Young-diagram inequalities for the SU(3) chain of linear tetramers

For each n ∈ ℤ, the sites aₙ, bₙ, cₙ and dₙ have three states (colours), P swaps two sites, and

H = Σₙ [4 [P(aₙ, bₙ) + P(cₙ, dₙ)] + 3 P(bₙ, cₙ) + 2 P(dₙ, aₙ₊₁)].

Bound the ground-state energy per cell, e, in exact rationals.

Bounds and percentage ranges are rounded outwards (lower ends down, upper ends up), but values after ≈ are rounded to the nearest. The gap and percentages come from the printed bounds.

Averaged over n, let x = ⟨P(aₙ, bₙ) + P(cₙ, dₙ)⟩/2, y = ⟨P(bₙ, cₙ)⟩ and z = ⟨P(dₙ, aₙ₊₁)⟩, so that e = 8x + 3y + 2z. A block here is two groups of sites, with one coupling inside each and one between them. The sum P(A) of all swaps in a group equals Σ(column − row) over the boxes of its Young diagram, which has at most three rows and is written by row lengths. The swaps across are P(A; B) = P(A ∪ B) − P(A) − P(B), and α⊗β → γ gives the diagrams of A, B and A ∪ B. A block's lowest level, averaged over its images under the lattice's symmetries, is a linear inequality on the means, and a linear program combines these.

Single bonds give x ≥ −1, y ≥ −1 and z ≥ −1, so e ≥ −8 − 3 − 2 = −13. Such blocks of three, four, five or six gain nothing in x, y and z alone.

Bring in the uncoupled p = ⟨P(aₙ, cₙ) + P(bₙ, dₙ)⟩/2, which must cancel in the end:
- 2P(a₁, c₁; b₁) − P(a₁, c₁) is least for [11]⊗[1] → [111], at 2(−3 + 1) − (−1) = −3, tied with [2]⊗[1] → [21], so 2x + 2y − p ≥ −3.
- P(a₁, d₁; b₁, c₁) is least for [11]⊗[2] → [211], at −2 + 1 − 1 = −2, tied with [2]⊗[11] → [211] and [2]⊗[2] → [22], so x + p ≥ −1.
Then e = (7/2)x + (3/2)(2x + 2y − p) + (3/2)(x + p) + 2z ≥ −7/2 − 9/2 − 3/2 − 2 = −23/2 = −11.5. An optimal point is x = −1, y = −1/2, z = −1, p = 0.

Bring in the uncoupled q = ⟨P(cₙ, aₙ₊₁) + P(dₙ, bₙ₊₁)⟩/2, which must cancel in the end:
- 2P(c₁, a₂; d₁) − P(c₁, a₂) is least for [11]⊗[1] → [111], at 2(−3 + 1) − (−1) = −3, tied with [2]⊗[1] → [21], so 2x + 2z − q ≥ −3.
- P(c₁, b₂; d₁, a₂) is least for [11]⊗[2] → [211], at −2 + 1 − 1 = −2, tied with [2]⊗[11] → [211] and [2]⊗[2] → [22], so x + q ≥ −1.
Then e = (1/2)x + (3/2)(2x + 2y − p) + (2x + 2z − q) + (3/2)(x + p) + (x + q) ≥ −1/2 − 9/2 − 3 − 3/2 − 1 = −21/2 = −10.5. An optimal point is x = −1, y = −1/2, z = −1/2, p = 0, q = 0.

All two-group blocks of up to six among seven consecutive sites (ordered a₁, b₁, c₁, d₁, a₂, …), with 15 unknowns, stay at −21/2. The uncoupled p and q were picked with hindsight, by trying subsets of the means in this program's certificate.

From above, take products of antisymmetrized blocks. A swap is −1 inside one, and between blocks its mean is the chance of equal colours. Periods of 1, 2 and 3 cells were searched.
- Single sites, repeated every cell: give colour 1 to a₁, c₁ and colour 2 to b₁, d₁. Then x = 0, y = 0 and z = 0, so e ≤ 0.
- Pairs, repeated every cell: antisymmetrize a₁b₁ in colours {1, 2} and c₁d₁ in colours {1, 3}. Then x = −1, y = 1/4 and z = 1/4, so e ≤ −27/4 = −6.75.
- Up to three sites, repeated every three cells: antisymmetrize a₁b₁c₁ in a singlet, d₁a₂b₂ in a singlet, c₂d₂a₃ in a singlet and b₃c₃d₃ in a singlet. Then x = (−4×1 + 2×1/3)/6 = −5/9, y = (−2×1 + 1/3)/3 = −5/9 and z = (−2×1 + 1/3)/3 = −5/9, so e ≤ −65/9 ≈ −7.2222.

Numerically, weighted clusters of 9 sites certify e ≥ −9.681 (0.5 s for the best cluster tried), and a matrix-product state of bond dimension 32 certifies e ≤ −9.396 (3 s). The gap between the rational bounds −21/2 and −65/9 is 3.28, about 24% of the best upper bound's depth below the infinite-temperature energy of 13/3. By the numerical bounds, the rational lower bound's own error is 24 to 34% of that gap.

The matrix-product state has x = −0.833, y = −0.615, z = −0.444, p = −0.019 and q = 0.127 (uncertified). Its excess over −21/2, which includes its own error, is the sum of each inequality's slack times its multiplier:

inequality | slack | multiplier | product
x ≥ −1 | 0.167 | 1/2 | 0.084
2x + 2y − p ≥ −3 | 0.123 | 3/2 | 0.185
2x + 2z − q ≥ −3 | 0.319 | 1 | 0.319
x + p ≥ −1 | 0.148 | 3/2 | 0.222
x + q ≥ −1 | 0.294 | 1 | 0.294

These products, from the rounded means, add up to 1.104.